Finite-size gap criteria for a 6-state chain with a matrix-product ground state

On an infinite chain with the states |0⟩, |1⟩, |2⟩, |3⟩, |4⟩, |5⟩, Ω has amplitudes ⋯A(s₁)A(s₂)⋯, where
A(0) = [[0,0,0], [0,0,0], [1,0,0]]
A(1) = [[0,0,1], [0,0,0], [0,0,0]]
A(2) = [[0,1,0], [0,0,2], [0,0,0]]
A(3) = [[0,0,0], [2,0,0], [0,−2,0]]
A(4) = [[2,0,0], [0,1,0], [0,0,2]]
A(5) = [[2,0,0], [0,−1,0], [0,0,−1]]
In H = Σhᵢ, each h projects 2 adjacent sites on the kernel of their density matrix in Ω. Bound the bulk gap Δ.

All bounds are rounded outwards (lower ones down, upper ones up). The percentage width comes from the printed bounds, as does the percentage after “at least”, which is rounded down.

The entries of A(s₁)A(s₂) give the 2-site states that occur in Ω:
(1,1): |10⟩ + 2|23⟩ + 4|44⟩ + 4|45⟩ + 4|54⟩ + 4|55⟩
(1,2): −2|13⟩ + |24⟩ − |25⟩ + 2|42⟩ + 2|52⟩
(1,3): 2|14⟩ − |15⟩ + 2|22⟩ + 2|41⟩ + 2|51⟩
(2,1): 2|20⟩ + 4|34⟩ + 4|35⟩ + 2|43⟩ − 2|53⟩
(2,2): −4|23⟩ + 2|32⟩ + |44⟩ − |45⟩ − |54⟩ + |55⟩
(2,3): 4|24⟩ − 2|25⟩ + 2|31⟩ + 2|42⟩ − 2|52⟩
(3,1): 2|04⟩ + 2|05⟩ − 4|33⟩ + 2|40⟩ − |50⟩
(3,2): |02⟩ − 2|34⟩ + 2|35⟩ − 4|43⟩ + 2|53⟩
(3,3): |01⟩ − 4|32⟩ + 4|44⟩ − 2|45⟩ − 2|54⟩ + |55⟩
They span 9 of 36 dimensions. Products of length 2 span all 3×3 matrices and 3 sites have exactly 9 zero-energy states. So on any longer stretch those differ only by their end indices, and Ω is the infinite chain's only one. The range of h is the orthogonal complement, spanned by these vectors:
|00⟩; |03⟩; |11⟩; |12⟩; |21⟩; |30⟩
|45⟩ − |54⟩; |01⟩ − 2|10⟩ + |23⟩ + |32⟩ − |45⟩ + |55⟩; 3|01⟩ − |44⟩ + |55⟩; |01⟩ + |32⟩ + 2|44⟩ + |45⟩ − 3|55⟩; |01⟩ + 4|10⟩ + 2|23⟩ + 2|32⟩ − 2|45⟩ − |54⟩ + |55⟩
|20⟩ − |34⟩ − |53⟩; |20⟩ + |34⟩ − |35⟩ − |43⟩; 2|02⟩ + |43⟩ + |53⟩; |20⟩ + |43⟩ + 2|53⟩
|04⟩ − |05⟩; |04⟩ − |40⟩; |05⟩ + |33⟩ + |40⟩; |04⟩ + 2|50⟩
|13⟩ − |31⟩ + |42⟩; |13⟩ + |31⟩ + |52⟩; |24⟩ + |25⟩ − |31⟩; |13⟩ + |24⟩ − |25⟩ − |31⟩ − |42⟩ + |52⟩
|14⟩ − |22⟩; |14⟩ − |41⟩; |14⟩ − |51⟩; |14⟩ + 2|15⟩

H² is H plus anticommutators, and only those of overlapping terms can be negative. Projectors obey {h₁,h₂} ≥ −c(h₁ + h₂), where c² is the largest eigenvalue x < 1 of h₁h₂. Its distinct blocks with such an x above 0:
On the 27 states connected to |001⟩ h₁ and h₂ have ranks 20 and 20; x = 0.588
On the 16 states connected to |002⟩ h₁ and h₂ have ranks 13 and 13; x = 0.370
On the 8 states connected to |004⟩ h₁ and h₂ have ranks 7 and 7; (841x − 4)(x − 1)⁶ = 0; x = 4/841
On the 27 states connected to |011⟩ h₁ and h₂ have ranks 20 and 20; x = 0.353
On the 33 states connected to |012⟩ h₁ and h₂ have ranks 23 and 23; x = 0.568
On the 33 states connected to |013⟩ h₁ and h₂ have ranks 23 and 23; x = 0.693
On the 38 states connected to |014⟩ h₁ and h₂ have ranks 26 and 26; x = 0.698
On the 16 states connected to |113⟩ h₁ and h₂ have ranks 13 and 13; (x − 1)¹⁰(3066001x³ − 610894x² + 16528x − 64) = 0; x = 0.168
On the 8 states connected to |114⟩ h₁ and h₂ have ranks 7 and 7; (289x − 4)(x − 1)⁶ = 0; x = 4/289
So c ≤ 0.836: H² ≥ (1 − 2c)H has coefficient −0.672 and fails.

Finite-size criteria. Let εₘ be the least nonzero level of m consecutive terms. Here ε₃ ≥ 0.1431, so for weights wⱼ the translates of (Σwⱼhⱼ)² sum to at least ε₃(Σwⱼ)²H/3, by Cauchy–Schwarz. That sum counts the products of terms n apart with weight qₙ = Σwⱼwⱼ₊ₙ. Compared with q₁H², it lacks only products of commuting terms, which are ≥ 0, and h² = h bounds its excess.
Knabe's flat weights: w = (1, 1, 1), q = (3, 2, 1), so 2H² + H ≥ (3²/3)·0.1431H, which is empty unless ε₃ > 1/3.
Gosset and Mozgunov's j(m + 1 − j): w = (3, 4, 3), q = (34, 24, 9), so 24H² + 10H ≥ (10²/3)·0.1431H, which is empty unless ε₃ > 3/10.

The transfer map E(X) = ΣA(s)XA(s)ᵀ is [[8,1,1], [4,2,4], [1,4,5]] on X₁₁,X₂₂,X₃₃, [[0,2], [−4,3]] on X₁₂,X₂₃ (likewise transposed) and 2 on X₁₃ (likewise transposed). From (x − 2)²(x − 10)(x² − 3x + 8)²(x² − 5x − 5) = 0 its top eigenvalue is λ = 10, with left eigenvector L = diag(8, 3, 4) and right R = diag(1, 1, 1). The next in modulus is 5.85, so the correlation length is 1.87.

One site has density matrix [[4,0,0,0,0,0], [0,8,0,0,0,0], [0,0,20,0,0,0], [0,0,0,28,0,0], [0,0,0,0,51,21], [0,0,0,0,21,39]]/150. A single mode Σₓe^(ikx)(Oₓ − ⟨O⟩)Ω is orthogonal to Ω, so Δ is at most its energy f/S, where f and S are the Fourier sums over all x of ⟨O₀†HOₓ⟩ and of the connected Cₓ = ⟨O₀†Oₓ⟩. The 9 best distinct bounds from the |s⟩⟨t|, with k the best multiple of π/2 or π/3 for each O:
O | ⟨O⟩ | C₀, C₁, C₂ | f | k | S | Δ ≤
|2⟩⟨1| | 0 | 4/75, 0, −8/1875 | 0.0433 − (96/12875) cos k | π/3 | 0.0604 | 0.656
|3⟩⟨0| | 0 | 2/75, 0, −4/1875 | 0.01745 − 0.004071 cos k | π/3 | 0.03018 | 0.511
|3⟩⟨3| | 14/75 | 854/5625, 44/5625, −16/5625 | 0.1459 − 0.01028 cos k | π/3 | 0.1644 | 0.857
|4⟩⟨0| | 0 | 2/75, 4/375, 4/1875 | 0.0278 + 0.0113 cos k | 0 | 4/75 | 0.734
|4⟩⟨1| | 0 | 4/75, 8/375, 8/1875 | 0.0532 + 0.0226 cos k | 0 | 8/75 | 0.711
|4⟩⟨2| | 0 | 2/15, 2/75, 22/1875 | 0.1392 + 0.01855 cos k | 0 | 206/975 | 0.747
|4⟩⟨3| | 0 | 14/75, 14/375, 41/1875 | 0.1996 + 0.01340 cos k | 0 | 302/975 | 0.688
|4⟩⟨5| | 7/50 | 601/2500, 49/625, 29/625 | 0.275 + 0.0140 cos k | 0 | 0.621 | 0.466
|5⟩⟨4| | 7/50 | 801/2500, 49/625, 29/625 | 0.410 + 0.00280 cos k | 0 | 0.701 | 0.589
Optimizing a plane wave of one tensor B that replaces the A's on 1, 2 sites (45, 270 parameters, 0.2 s) gives Δ ≤ 0.0940, 0.0870 at k = 0.

The lower bounds from each length follow, but no length makes a finite-size criterion positive. A semidefinite program also finds a γ for which H² − γH splits into positive m-term pieces and positive distant products, so Δ ≥ γ.
m | largest matrix | εₘ ≥ | unknowns in the program | γ | seconds
2 | 38 | 0.1645 | 61 | fails (≈ −0.18) | 0.1
3 | 196 | 0.1431 | 2678 | 0.0750 | 9

So 0.0750 ≤ Δ ≤ 0.0870, a width of 14% of the upper bound. The level ε₃ exceeds Δ by at least 64%.